Closed-walk bounds for the Γ-matrix Kitaev model on the Cairo pentagonal lattice, K = (1, 2)

Spins 3/2, each with five anticommuting Hermitian matrices Γ that square to 1, sit on the infinite Cairo pentagonal lattice (the dual of the tiling 3².4.3.4). Its 2D cell has six sites (A1, A2, B1 to B4), and B2(0,−1) is B2 shifted by (0,−1) cells. Each cell's ten bonds form two symmetry classes:
class 1, K₁ = 1: A1–B1, A1–B2(0,−1), A1–B3, A1–B4, A2–B1(1,0), A2–B2, A2–B3, A2–B4(1,1) (making a connected net)
class 2, K₂ = 2: B1–B2, B3–B4(1,0) (making dimers)
A site uses a different Γ for each of its bonds in H = Σ K ΓᵢΓⱼ. Bound the ground-state energy per site, e, without assuming a flux sector.

Bounds are rounded outwards (lower ones down, upper ones up), and any percentage after “over” down. Gaps come from the printed bounds.

Kitaev's mapping turns H into free Majorana fermions with conserved bond signs uᵢⱼ = −uⱼᵢ = ±1. For the best signs, e = −⟨|ε|⟩/2, averaged over the eigenvalues ε of Mᵢⱼ = iKuᵢⱼ. Row sums show |ε| ≤ 4. The moments μₙ = ⟨εⁿ⟩ count closed walks, and odd loops cancel against their reverses. Let w₁, w₂, w₃ be the mean product of iu around these loops, from −1 (π flux) to 1:
w₁: A1–B3–A2–B2–B1–A2(−1,0)–B3(−1,0)–B4, eight octagons a cell
w₂: A1–B1–A2(−1,0)–B4(0,1)–A1(0,1)–B2–A2–B3, two octagons a cell
w₃: A1–B3–A2–B4(1,1)–B3(0,1)–A1(0,1)–B4(0,1)–A2(−1,0)–B3(−1,0)–B4, two decagons a cell
With ΣK² = 4 at A1 and 6 at B1,
  μ₂ = 16/3
  μ₄ = 136/3
  μ₆ = 1312/3
  μ₈ = 13624/3 + (256/3)w₁ + (16/3)w₂
  μ₁₀ = 148496/3 + 2880w₁ + (560/3)w₂ + (80/3)w₃
  μ₁₂ = 1672912/3 + 64128w₁ + 4320w₂ + 1152w₃ + 528v
where −1 ≤ v ≤ 1 averages the 30 further loops a cell that 12 steps can trace.

Cauchy–Schwarz gives e ≥ −√μ₂/2 ≥ −1.1548. An even polynomial that touches t = |ε| from above at 3/2 and 3 uses more:
  8019 + 6075t² − 432t⁴ + 16t⁶ − 13122t = (2t − 3)²(t − 3)²(99 + 36t + 4t²) ≥ 0.
Averaging gives 13122⟨|ε|⟩ ≤ 83497/3 for any flux. So e ≥ −83497/78732 > −1.0606.

For a trial sector, take u = 1 along each bond as listed, but −1 on A1–B3, repeated in every cell. Then w₁ = −1, w₂ = −1 and w₃ = 1, and this sector has μ₄ = 136/3 and μ₆ = 1312/3. Hölder's inequality gives e ≤ −√(μ₂³/μ₄)/2 ≤ −0.9146, and polynomials under |ε| of degree 8, 12, 16 and 60 give −0.9912, −1.0236, −1.0329 and −1.0371. An uncertified band sum is −1.0371.

Any even polynomial above |ε| on [0, 4] bounds e from below once every loop is given its worst flux. A linear program picks one of each degree, and Sturm's theorem checks it. The last two columns describe the uncertified optimum, and like the gap they use the loop relations.
degree | loop types | e ≥ | with loop relations | relative gap to −1.0371 | touches at t | w₁, w₂, w₃
2 | 0 | −1.1548 | −1.1548 | 11% | 2.3 | –
4 | 0 | −1.1017 | −1.1017 | 6.2% | 1.9, 4.0 | –
6 | 0 | −1.0578 | −1.0578 | 2.0% | 1.3, 3.1 | –
8 | 2 | −1.0522 | −1.0522 | 1.5% | 1.2, 3.0, 4.0 | −1, −1
10 | 3 | −1.0390 | −1.0386 | 0.14% | 0.8, 2.2, 3.3 | −0.93, −0.86, 1
12 | 8 | −1.0390 | −1.0382 | 0.11% | 0.8, 2.2, 3.3, 4.0 | −1, −1, 1
14 | 24 | −1.0388 | −1.0379 | 0.077% | 0.8, 2.1, 2.8, 3.3 | −1, −1, 1
16 | 72 | −1.0388 | −1.0378 | 0.067% | 0.8, 2.1, 2.4, 3.3, 4.0 | −1, −1, 1
18 | 233 | −1.0388 | −1.0374 | 0.029% | 0.7, 1.4, 2.2, 3.2, 3.4 | −1.00, −1, 1
Two loops of type 1 merge into one of type 2, whose sign is minus their product. That relation requires −2w₁ + w₂ ≤ 1. Without the relations, the optimum at degree 10 has w₁ = −1 and w₂ = 1, which makes the left side 3.

The best lower bound is the table's entry for degree 18 with loop relations, from a separate polynomial that isn't printed. So −1.0374 ≤ e ≤ −1.0371. At degree 18 with the loop relations, w₁ ≥ −0.94 would force e ≥ −1.0370, so over 97% of those octagons have π flux; and w₂ ≥ −0.89 would force e ≥ −1.0370, so over 94% of those octagons have π flux; and w₃ ≤ 0.89 would force e ≥ −1.0370, so over 94% of those decagons have zero flux.